Delsarte–Yudin bounds for 61 axes on ℝP² with the softened repulsion 1/(r² + 0.12)³

N = 61 undirected axes in ℝ³ act as classical particles. Two at an angle θ have the distance r = sin θ. The energy E sums 1/(r² + 0.12)³ over all 1830 pairs, and E₀ is its minimum.

Bounds are rounded outwards (lower ones down, upper ones up). Gaps come from the printed bounds, and shares of the gap are rounded so that they add up.

With t = cos²θ, a pair has f(t) = 1/(1.12 − t)³. The zonal polynomials of ℝP² are P₁ = (3t − 1)/2, P₂ = (35t² − 30t + 3)/8, P₃ = (231t³ − 315t² + 105t − 5)/16, P₄ = (6435t⁴ − 12012t³ + 6930t² − 1260t + 35)/128, P₅ = (46189t⁵ − 109395t⁴ + 90090t³ − 30030t² + 3465t − 63)/256, P₆ = (676039t⁶ − 1939938t⁵ + 2078505t⁴ − 1021020t³ + 225225t² − 18018t + 231)/1024, … By the addition theorem, each structure factor S_k = 1 + (2/61) Σ_pairs P_k(t) is a sum of squares. For h = Σ c_k P_k,
E = 1860.5 c₀ − 30.5 h(1) + Σ_pairs (f − h) + 30.5 Σ_(k≥1) c_k S_k,
so E₀ ≥ 1860.5 c₀ − 30.5 h(1) if h ≤ f and c₁, c₂, … ≥ 0.

Where should h touch f? The uniform moments are ⟨t^j⟩ = 1/3, 1/5, 1/7, 1/9, 1/11, 1/13, 1/15, 1/17, 1/19, … If S₁ to S_m vanished, a particle's 60 partners would have Σ t^j = 61⟨t^j⟩ − 1 = 58/3, 56/5, 54/7, 52/9, 50/11, 48/13, 46/15, 44/17, 42/19, … up to j = m. Rule m, the Gauss or Radau quadrature for these sums, puts w partners at each root t of a polynomial. As f's derivatives are nonnegative, its Hermite interpolant there is an h ≤ f. Each has c_k ≥ 0, and proves E₀ ≥ 30.5 Σ w f. The last column is the rule's own 1 + Σ w P_(m+1)(t), which no real configuration can make negative. All entries are calculated from the unrounded t and w.
m | polynomial | t (w) | f(t) | lower bound | S_(m+1)
1 | 90t − 29 | 0.322 (60) | 1.969 | 3604 | −22
2 | t(145t − 84) | 0 (26.63), 0.579 (33.37) | 0.7118, 6.326 | 7017 | −18
3 | 1925t² − 1590t + 153 | 0.111 (39.02), 0.715 (20.98) | 0.9740, 15.03 | 10774 | −15
4 | t(3213t² − 3430t + 705) | 0 (16.98), 0.278 (28.6), 0.790 (14.42) | 0.7118, 1.674, 27.74 | 14031 | −13
5 | 5313t³ − 6930t² + 2205t − 100 | 0.054 (27.85), 0.417 (21.52), 0.834 (10.63) | 0.8260, 2.874, 42.54 | 16373 | −11
6 | t(8580t³ − 13167t² + 5670t − 595) | 0 (12.37), 0.155 (22.63), 0.519 (16.68), 0.860 (8.32) | 0.7118, 1.114, 4.618, 56.82 | 17808 | −8.7
7 | 212355t⁴ − 372372t³ + 200970t² − 34020t + 875 | 0.031 (21.28), 0.256 (18.47), 0.591 (13.32), 0.875 (6.94) | 0.7746, 1.550, 6.769, 68.17 | 18547 | −6.3
8 | t(303875t⁴ − 592020t³ + 378378t² − 87780t + 5355) | 0 (9.48), 0.093 (17.99), 0.336 (15.23), 0.636 (11.09), 0.883 (6.21) | 0.7118, 0.9241, 2.079, 8.801, 74.91 | 18841 | −3.0
9 | 369512t⁵ − 765765t⁴ + 540540t³ − 150150t² + 13860t − 189 | 0.016 (15.58), 0.144 (15), 0.376 (13.25), 0.651 (10.16), 0.885 (6.01) | 0.7439, 1.076, 2.428, 9.694, 76.78 | 18901.1 | 3.7
At m = 10, the rule has a root outside (0, 1). Rule 9 has S₁₁ = 10, S₁₂ = −7.0, S₁₃ = 1.6, S₁₄ = −0.12, S₁₅ = 0.65.

For an explicit h of degree 5, round the nodes to 0.05, 0.05, 0.4, 0.4, 0.85, 0.85 (doubled where h is tangent). Calculated unrounded and shown to 4 decimals, f's divided differences are
order 0: 0.8163, 0.8163, 2.6792, 2.6792, 50.8053, 50.8053
order 1: 2.2887, 5.3225, 11.1633, 106.9468, 564.5029
order 2: 8.6681, 16.6878, 212.8524, 1016.7913
order 3: 22.9134, 245.2057, 1786.5309
order 4: 277.8654, 1926.6565
order 5: 2060.9888
h = 0.8163 + 2.2887(t − 0.05) + 8.6681(t − 0.05)² + 22.9134(t − 0.05)²(t − 0.4) + 277.8654(t − 0.05)²(t − 0.4)² + 2060.9888(t − 0.05)²(t − 0.4)²(t − 0.85)
= 0.111 + 29.7516t − 397.3253t² + 1849.2807t³ − 3328.8649t⁴ + 2060.9888t⁵
= 12.2349 + 49.0308 P₁ + 60.0012 P₂ + 50.3726 P₃ + 30.8796 P₄ + 11.4229 P₅.
Here f − h = (t − 0.05)²(t − 0.4)²(t − 0.85)² f⁽⁶⁾(ξ)/720 ≥ 0, h(1) = 213.942 and E₀ ≥ 16237.

Rule 9 violates S₁₂ ≥ 0. Linear programs go further, with h ≤ f proved in interval arithmetic.
degree | k > 9 held at S_k ≈ 0 | nearest shells t (w) with w ≥ 0.01, uncertified | lower bound | next S_k ≤ −0.002 (k ≤ 28) | seconds
12 | 12 | 0.388 (12.37), 0.654 (9.97), 0.885 (5.98) | 18906.6 | S₁₃ = −6.4 | 0.05
13 | 12, 13 | 0.42 (9.36), 0.658 (9.55), 0.885 (5.94) | 18913.7 | S₁₄ = −5.6 | 0.05
14 | 12, 13, 14 | 0.49 (5.27), 0.666 (8.69), 0.886 (5.9) | 18921.0 | S₁₅ = −4.6 | 0.08
15 | 12, 13, 14, 15 | 0.557 (4.96), 0.679 (7.07), 0.886 (5.85) | 18926.9 | S₁₆ = −3.3 | 0.06
28 | 12, 13, 14, 15, 16, 17, 20, 23, 24, 25, 26 | 0.603 (6.37), 0.697 (4.69), 0.886 (5.81) | 18930.9 | – | 0.1

The best of 1000 numerical descents has, numerically, the point group Ih, 4 kinds of site (30 + 15 + 10 + 6) and the Delaunay coordinations 5 (×6), 6 (×55), with t from 0 to 0.898. Its verified energy gives 18930.9 ≤ E₀ ≤ 18972.7. Random positions average 33847, so the correlation energy (the amount that the upper bound saves) is 14874. Relative to the correlation energy, the gap is 103% at degree 1, 80% at 2, 55% at 3, 33% at 4, 17% at 5, 7.8% at 6, 2.9% at 7, 0.89% at 8, 0.48% at 9, 0.44% at 12, 0.40% at 13, 0.35% at 14, 0.31% at 15 and 0.28% at 28.

Of the remaining gap of 41.8, Σ (f − h) supplies 42.4% (all shares are uncertified, and from unrounded values). Here the trial's pairs are assigned to the relaxed optimum's nearest shell in t, for the first 7 of 11:
r | partners, relaxed | partners, trial | share of gap
0.337 | 5.81 | 5.9 | 40.9%
0.551 | 4.69 | 5.9 | 1.2%
0.630 | 6.37 | 5.41 | 0.3%
0.771 | 5.19 | 2.95 | under 0.1%
0.798 | 3.97 | 7.87 | under 0.1%
0.852 | 6.15 | 4.92 | under 0.1%
0.919 | 4.56 | 2.46 | under 0.1%
The S_k supply 57.6%, with 15.5% from those that the next table leaves out. Forbidding P_k at degree 28 adds the last column to the relative gap. A 0 means zero within the solvers' tolerance.
k | c_k | relaxed S_k | trial S_k | share of gap | loss
1 | 65.0 | 0 | 0 | 0% | 116%
2 | 81.9 | 0 | 0 | 0% | 97%
5 | 38.4 | 0 | 0.0059 | 16.6% | 27%
7 | 11.0 | 0 | 0 | 0% | 6.1%
8 | 4.27 | 0 | 0.047 | 14.8% | 2.2%
9 | 1.04 | 0 | 0.031 | 2.4% | 0.34%
10 | 0 | 6.1 | 6.5 | 0% | 0
11 | 0 | 2.7 | 1.6 | 0% | 0
12 | 0.267 | 0 | 0.43 | 8.3% | 0.12%

No slack term can exceed the gap, so a ground state has every r ≥ 0.18 (by interval bounds on the last f − h; the trial's least is 0.319) and S₁ ≤ 41.8/(30.5c₁) ≤ 0.022.